Six strictly correlated electrons in a row of three model atoms

On a continuous line, the density ρ is a sum of normalized peaks, with weights 2 for exp(−|x|), 2 for exp(−3|x − 6|) and 2 for exp(−1.5|x − 8|). Pairs at distance d repel with w = exp(−d/4). V is the least mean repulsion of any plan, a joint distribution of the six positions with density ρ.

Bounds on the repulsion are rounded outwards (lower ones down, upper ones up). Gaps come from the printed numbers.

Let N(x) be the mean number to the left of x. For falling, convex w, Seidl's plan is optimal (Colombo, De Pascale and Di Marino): draw t uniformly from (0, 1), and put the electrons where N(x) = t, t + 1, t + 2, t + 3, t + 4 and t + 5. It keeps the count in every interval as steady as whole numbers allow. Here the electrons' territories meet at x = 0.00, 4.39, 5.98, 6.67 and 8.00.

To bound its energy, cut t into K equal slices. Since w is convex, a pair's mean repulsion in a slice is at least w at its mean distance (Jensen), and at most the chord of w there, drawn across all distances that the positions' ranges allow (w at the least, if they are unbounded). For K = 5, with the chords from unrounded positions:
t | ranges of the positions | mean positions | repulsion ≥ | ≤
0 to 0.2 | −∞ to −1.61, 0.00 to 0.22, 4.39 to 5.43, 5.98 to 6.05, 6.67 to 7.06, 8.00 to 8.15 | −2.609, 0.107, 5.126, 6.018, 6.856, 8.073 | 5.839 | 6.196
0.2 to 0.4 | −1.61 to −0.92, 0.22 to 0.51, 5.43 to 5.67, 6.05 to 6.14, 7.06 to 7.41, 8.15 to 8.34 | −1.223, 0.360, 5.566, 6.095, 7.244, 8.241 | 6.220 | 6.237
0.4 to 0.6 | −0.92 to −0.51, 0.51 to 0.92, 5.67 to 5.81, 6.14 to 6.25, 7.41 to 7.67, 8.34 to 8.61 | −0.70, 0.70, 5.75, 6.19, 7.55, 8.47 | 6.282 | 6.296
0.6 to 0.8 | −0.51 to −0.22, 0.92 to 1.61, 5.81 to 5.91, 6.25 to 6.41, 7.67 to 7.85, 8.61 to 9.07 | −0.360, 1.223, 5.861, 6.326, 7.765, 8.816 | 6.234 | 6.254
0.8 to 1 | −0.22 to 0.00, 1.61 to 4.39, 5.91 to 5.98, 6.41 to 6.67, 7.85 to 8.00, 9.07 to ∞ | −0.11, 2.52, 5.95, 6.53, 7.93, 9.74 | 6.012 | 6.582

Averaging over the slices, with the last upper bound standing for V in gap/V:
K | V ≥ | V ≤ | gap/V | time
1 | 6.08 | 7.90 | 30% | 0.03 s
2 | 6.09 | 6.79 | 11% | 0.02 s
5 | 6.1174 | 6.3130 | 3.2% | 0.05 s
20 | 6.1294 | 6.1593 | 0.49% | 0.2 s
100 | 6.1316 | 6.1354 | 0.062% | 0.7 s
500 | 6.13192 | 6.13244 | 0.0085% | 4 s

The dual certificate is the Kantorovich potential u, whose slope at x is the leftward force from the other electrons when one is at x. With u(−∞) = 0, uncertified and from unrounded positions:
x | ρ | N(x) | the others | u′ | u
−4 | 0.018 | 0.018 | 0.0, 4.7, 6.0, 6.7, 8.0 | 0.17 | 0.69
−3 | 0.050 | 0.050 | 0.1, 5.0, 6.0, 6.8, 8.0 | 0.21 | 0.88
−2 | 0.14 | 0.135 | 0.1, 5.3, 6.0, 6.9, 8.1 | 0.27 | 1.12
−1 | 0.37 | 0.368 | 0.5, 5.6, 6.1, 7.4, 8.3 | 0.32 | 1.42
0 | 1.0 | 1.000 | −12.0, 4.4, 6.0, 6.7, 8.0 | 0.21 | 1.73
1 | 0.37 | 1.632 | −0.5, 5.8, 6.3, 7.7, 8.7 | 0.05 | 1.78
2 | 0.14 | 1.865 | −0.1, 5.9, 6.5, 7.9, 9.3 | 0.13 | 1.87
3 | 0.051 | 1.951 | −0.1, 6.0, 6.6, 8.0, 10.0 | 0.22 | 2.04
4 | 0.029 | 1.987 | 0.0, 6.0, 6.6, 8.0, 10.9 | 0.33 | 2.31
5 | 0.17 | 2.054 | −2.9, 0.1, 6.0, 6.8, 8.0 | 0.37 | 2.65
6 | 3.1 | 3.047 | −3.1, 0.0, 5.0, 6.8, 8.0 | 0.08 | 3.03
7 | 0.48 | 4.172 | −1.8, 0.2, 5.4, 6.0, 8.1 | −0.25 | 2.92
8 | 1.5 | 4.997 | 0.0, 4.3, 6.0, 6.7, 11.9 | −0.37 | 2.69
9 | 0.34 | 5.777 | −0.3, 1.5, 5.9, 6.4, 7.8 | −0.50 | 2.18
10 | 0.075 | 5.950 | −0.1, 3.0, 6.0, 6.6, 8.0 | −0.41 | 1.72
11 | 0.017 | 5.989 | 0.0, 4.1, 6.0, 6.7, 8.0 | −0.33 | 1.35

Moving the peaks, with their shapes fixed (K = 200):
centres | V ≥ | V ≤
0, 3, 4 | 8.6366 | 8.6388
0, 4.5, 6 | 7.1992 | 7.2010
0, 9, 12 | 4.7646 | 4.7662
0, 12, 16 | 3.9792 | 3.9809